An acceptor in a cubic valence band under uniaxial strain

The Luttinger parameters are γ₁ = 1, γ₂ = 0.2 and γ₃ = 0.3. With spin-3/2 matrices J, in effective atomic units, H = 0.75p² − 0.2Σ_a p_a²J_a² − 0.3Σ_(a<b) p_ap_b(J_aJ_b + J_bJ_a) − 0.25J_z² − 1/r. Enclose E, the lowest level with F_z = L_z + J_z ≡ 3/2 mod 4 and even parity, in the 3D continuum.

Bounds, including intermediate ones, are rounded outwards (lower ones down, upper ones up). Gaps and percentages come from the printed numbers.

The bands' inverse masses are 0.6 and 1.4 along [001], and 0.4 and 1.6 along [111]. At p = 0 the states J_z = 3/2, 1/2, −1/2, −3/2 have energies −0.5625, −0.0625, −0.0625 and −0.5625, so the lowest edge is E₀ = −0.5625. The kinetic energy is ½p·Gp for a 12×12 matrix G, whose symmetric choice has eigenvalues −0.05208 (×4), 1.152 (×4), 1.5 (×2) and 2.3 (×2). The momenta commute, so 0.17iε_abc J_c + 0.13iε_abc J_c³ can be added to G_ab for free, which makes them 0.3957 (×4), 0.4080 (×4), 1.00125 (×2) and 3.39125 (×2).

The kinetic energy is at least 0.1975p², and the sector's lowest Coulomb level has n = 1, so E ≥ −1/(2·0.395·1²) − 0.5625 ≥ −1.8284. From above, the trial function e^(−λr) with nℓ, m, spin = 1s, 0, 3/2 has ⟨H⟩ = 0.5λ² − λ − 0.5625, and λ = 1 gives E ≤ −1.0625.

To prove E ≥ ε, show that H − ε has no negative eigenvalue. For a share t of the kinetic energy, write H − ε = [t(p² + λ²)/2 − 1/r] + W. The bracket is diagonal in the Sturmians, which are Coulomb functions with the common exponent λ and ⟨1/r⟩ = 1. Its entries are tλn − 1, with n = radial nodes + ℓ + 1, so only the first few are negative. W is a sum of squares ‖Xψ‖². Projecting each Xψ on a few Sturmians can only lower it, and leaves a finite matrix (Bazley–Fox).

Take t = 0.39, λ = 2 and ε = −1.3426, so that W = ½p·(G − 0.39)p + diag(0.0001, 0.5001, 0.5001, 0.0001). Drop the last term, which is positive. Let c₁ to c₈ be ψ's coefficients on (nℓ, m, spin) = (1s, 0, 3/2), (2s, 0, 3/2), (3s, 0, 3/2), (3d, 2, −1/2), (3d, 1, 1/2), (3d, 0, 3/2), (3d, −1, −3/2), (3d, −2, −1/2). The bracket is nonnegative on all others, and on these it gives
  −0.22c₁² + 0.56c₂² + 1.34c₃² + 1.34c₄² + 1.34c₅² + 1.34c₆² + 1.34c₇² + 1.34c₈².
Projected on n ≤ 2, the term in p·(G − t)p adds
  0.4575(c₁ − (√3/3)c₃ + 0.9465c₄ − (40√3/61)c₅ + (40√6/183)c₆ − (20√3/183)c₈)²
  + 0.1014(c₄ − 0.03152c₅ + 1.200c₆ + 0.8082c₈)²
  + 0.06911(c₅ + 1.050c₆ − 1.253c₇ − 1.386c₈)²
  + 0.05659(c₆ − 0.5034c₇ − 0.3916c₈)²
  + 0.04026(c₇ + 1.098c₈)²
  + 0.03618(c₈)².
The sum has the diagonal 0.238, 0.560, 1.49, 1.85, 2.00, 1.75, 1.50, 1.65. Eliminating c₈ down to c₁ gives the pivots 1.65, 1.48, 1.74, 1.97, 1.68, 1.42, 0.560, 0.019. With no negative pivots, E ≥ −1.3426.

Now every square is projected on n ≤ N + 1 and ℓ ≤ max ℓ + 1. The upper bound is Rayleigh–Ritz's on n ≤ N, with its own λ, and both are checked in interval arithmetic.
N | max ℓ | functions | λ | t | lower | upper | gap/binding | seconds, given λ
1 | 0 | 1 | 2 | 0.38 | −1.33 | −1.06 | 0.42 | 0.1
2 | 1 | 2 | 1.9 | 0.38 | −1.260 | −1.06 | 0.31 | 0.1
3 | 2 | 8 | 1.9 | 0.36 | −1.223 | −1.184 | 0.061 | 0.09
5 | 4 | 29 | 1.9 | 0.35 | −1.2065 | −1.1952 | 0.018 | 0.1
7 | 5 | 59 | 1.9 | 0.35 | −1.2017 | −1.19724 | 0.0070 | 0.2
10 | 6 | 156 | 1.9 | 0.35 | −1.1995 | −1.19783 | 0.0026 | 0.2
14 | 7 | 268 | 1.9 | 0.35 | −1.19859 | −1.19794 | 0.0010 | 0.4
20 | 8 | 640 | 1.9 | 0.35 | −1.19821 | −1.19797 | 3.8e-4 | 2
The binding energy obeys 0.63547 ≤ E₀ − E ≤ 0.63571, and relative gaps use its lower end. The earlier lower bounds fall short of the best upper one by 99.2% (G's least eigenvalue) and 23% (the worked projection).

Keeping only the lowest angular momenta, at N = 14 and the same λ, with t searched afresh:
max ℓ | its weight in ψ at N = 20 (uncertified) | lower | upper
0 | 0.92297 | −1.272 | −1.06
2 | 0.07638 | −1.1995 | −1.1962
4 | 6.1e-4 | −1.19864 | −1.19773

The best Ritz function's moments (uncertified), with the first trial's in brackets, are ⟨1/r⟩ ≈ 1.33 (1.00), ⟨r⟩ ≈ 1.17 (1.50), ⟨p²⟩ ≈ 2.12 (1.00), ⟨J_z⟩ ≈ 1.42 (1.50) and ⟨J_z²⟩ ≈ 2.13 (2.25).

Other levels, bounded the same way:
sector | level | lower | upper | level − E ≥ | ≤
F_z ≡ 1/2 mod 4, even | 1 | −0.8275 | −0.8258 | 0.3704 | 0.3725
F_z ≡ 3/2 mod 4, odd | 1 | −0.74186 | −0.74183 | 0.45611 | 0.45638
F_z ≡ 1/2 mod 4, odd | 1 | −0.70150 | −0.70149 | 0.49647 | 0.49672

Varying the coefficient of J_z²:
coefficient of J_z² | E₀ | binding at least | at most
0 | 0 | 0.67675 | 0.67721
−0.125 | −9/32 | 0.65294 | 0.65341
−0.25 | −0.5625 | 0.63547 | 0.63571
−0.5 | −1.125 | 0.61154 | 0.61202
−1 | −2.25 | 0.58497 | 0.58532